A lower bound from overlapping impurity models for a 10-site piece of the triangular lattice in the attractive Hubbard model

The sites, with one orbital each, lie on a triangular grid:

           1
 2   3   4   5   6
   7           8   9  10

The 13 nearest-neighbour bonds are 2–3–4–5–6, 8–9–10, 1–4, 1–5, 2–7, 3–7, 5–8, 6–8 and 6–9. The Hamiltonian is H = −t Σ hᵢⱼ + U Σ nᵢ↑nᵢ↓, where hᵢⱼ = Σσ (c†ᵢσ cⱼσ + h.c.) hops along a bond. Here t = −1 and U = −3, so energies are in units of |t|.

We bound E₀, the lowest energy of this finite lattice model with 10 electrons, by writing H as small impurity models plus free electrons.

Bounds are rounded outwards (lower ones down, upper ones up, after a tiny safety margin that can shift even round values). Gaps and their percentages come from the printed numbers.

The one-electron levels are −2.010, −1.645, −1 (three times), −0.471, 0.452, 1.535, 2.206 and 2.933, so 10 free electrons close a shell below a gap of 0.529. The best determinant found gives −21.801 and a Lanczos vector of spin 0 over 63,504 determinants gives E₀ ≤ −22.871. The difference, 1.070, serves as the correlation energy.

Let P be the spin-summed density matrix of free electrons at a temperature τ. For τ = 1, the best of seven tried for single sites, the chemical potential is −0.15 and the occupations, each rounded from its full value, are 1.73, 1.63, 1.40 (×3), 1.16, 0.71, 0.31, 0.17 and 0.09. In P, site i is tied to just one other orbital, its bath fᵢ ∝ Σ Pᵢⱼcⱼ over j ≠ i. Since −3n↑n↓ = −1.5(n − 1)² − 1.5(n − 1), we take from H, for each site, the two-orbital piece −1.5(nᵢ − 1)² − vΣσ(c†ᵢσfᵢσ + h.c.) + a(nᵢ − 1) + b(Σσ f†ᵢσfᵢσ − 1), with fᵢ normalized. What remains has no interaction, and the lowest energies of all the parts add up to a lower bound, although the fᵢ overlap. A piece's lowest energy is taken over all electron numbers. Below, fᵢ is row i of 100P, rounded and without its smallest entries, for the first of the equivalent sites; v, a and b are tuned; and the slack is the piece's mean in the symmetry-averaged trial state less its bound.

sites | fᵢ ∝ | v | a | b | energy ≥ | slack
1 | −38c₄ − 37c₅ + 4c₆ + 4c₈ + 4c₉ + 2c₂ + 2c₃ + 2c₇ | 0.53 | 0.28 | 0.27 | −2.0501 | 0.075
2, 7 | −40c₇ − 38c₃ + 3c₄ + 2c₁ + 2c₅ | 0.55 | 0.27 | 0.33 | −2.1001 | 0.068
3 | −38c₂ − 38c₇ − 37c₄ + 2c₁ + 2c₅ + 2c₆ + 2c₈ | 0.66 | 0.36 | 0.41 | −2.2707 | 0.077
4 | −38c₁ − 37c₃ − 34c₅ + 4c₆ + 4c₈ + 3c₂ + 3c₇ + 3c₉ | 0.64 | 0.37 | 0.36 | −2.2337 | 0.082
5 | −37c₁ − 34c₄ − 33c₆ − 33c₈ + 4c₉ + 4c₁₀ + 2c₂ + 2c₃ + 2c₇ | 0.64 | 0.22 | 0.36 | −2.2532 | 0.139
6, 8 | −37c₈ − 34c₉ − 33c₅ + 4c₁ + 4c₄ + 3c₁₀ + 2c₃ | 0.66 | 0.23 | 0.36 | −2.2844 | 0.097
9 | −41c₁₀ − 34c₆ − 34c₈ + 4c₁ + 4c₅ + 3c₄ | 0.66 | 0.23 | 0.29 | −2.2717 | 0.116
10 | −41c₉ + 4c₅ + 3c₆ + 3c₈ | 0.51 | 0.41 | 0.18 | −2.0901 | 0.029

The 10 pieces add up to at least −21.9385. H's one-body matrix less theirs has eigenvalues e = −1.279, −1.037, −0.647, −0.566, −0.564, −0.559, −0.557, −0.499, −0.449 and 0.040, and the remainder is Σ e(n − 1) over those orbitals. With 10 electrons Σ e(n − 1) is at least −2.069, so E₀ ≥ −2.069 − 21.9385 = −24.0075. The 10 pieces' slacks add up to 0.848, which is 75% of the 1.1365 between this and the upper bound. The pieces take so much hopping that the gap at the Fermi level shrinks from 0.529 to almost nothing in the remainder.

With P unrounded, τ sets how far the baths reach. A piece can also be a bond with its baths (orthogonalized to it and each other), any one-body terms and tuned shares of U. Each bound is found and verified in about 0.2 s for sites and 0.8 s for bonds, and gaps are shares of the correlation energy.

τ | neighbours' share of Σ Pᵢⱼ², i ≠ j | E₀ ≥ from 10 sites | gap | E₀ ≥ from 13 bonds | gap
0.1 | 86% | −24.893 | 189% | −23.398 | 49%
0.2 | 90% | −24.467 | 149% | −23.391 | 49%
0.3 | 92% | −24.254 | 129% | −23.378 | 47%
0.5 | 95% | −24.072 | 112% | −23.313 | 41%
0.7 | 97% | −23.988 | 104% | −23.273 | 38%
1 | 99% | −23.954 | 101% | −23.254 | 36%
2 | 99.9% | −24.024 | 108% | −23.262 | 37%

At τ = 1, the 16 connected triples with their baths (up to six orbitals, 27 s) give E₀ ≥ −23.015, a gap of 13%. Without baths, the bounds and gaps are −28.311 (508%) for sites, −26.321 (322%) for bonds, −24.647 (166%) for triples and −23.566 (65%) for connected sets of four. At best, −23.015 ≤ E₀ ≤ −22.871. At other U, the best of those temperatures give:

U | best determinant | E₀ ≤ | τ | E₀ ≥ from sites | gap | τ | E₀ ≥ from bonds | gap
−0.5 | −14.6211 | −14.6671 | 0.1 | −14.7712 | 226% | 0.1 | −14.6944 | 59%
−1 | −15.946 | −16.125 | 0.3 | −16.484 | 201% | 0.1 | −16.214 | 50%
−2 | −18.726 | −19.328 | 0.7 | −20.118 | 131% | 0.7 | −19.588 | 43%
−4 | −25.154 | −26.699 | 1 | −28.010 | 85% | 2 | −27.152 | 29%
−8 | −42.477 | −43.929 | 2 | −45.467 | 106% | 2 | −44.379 | 31%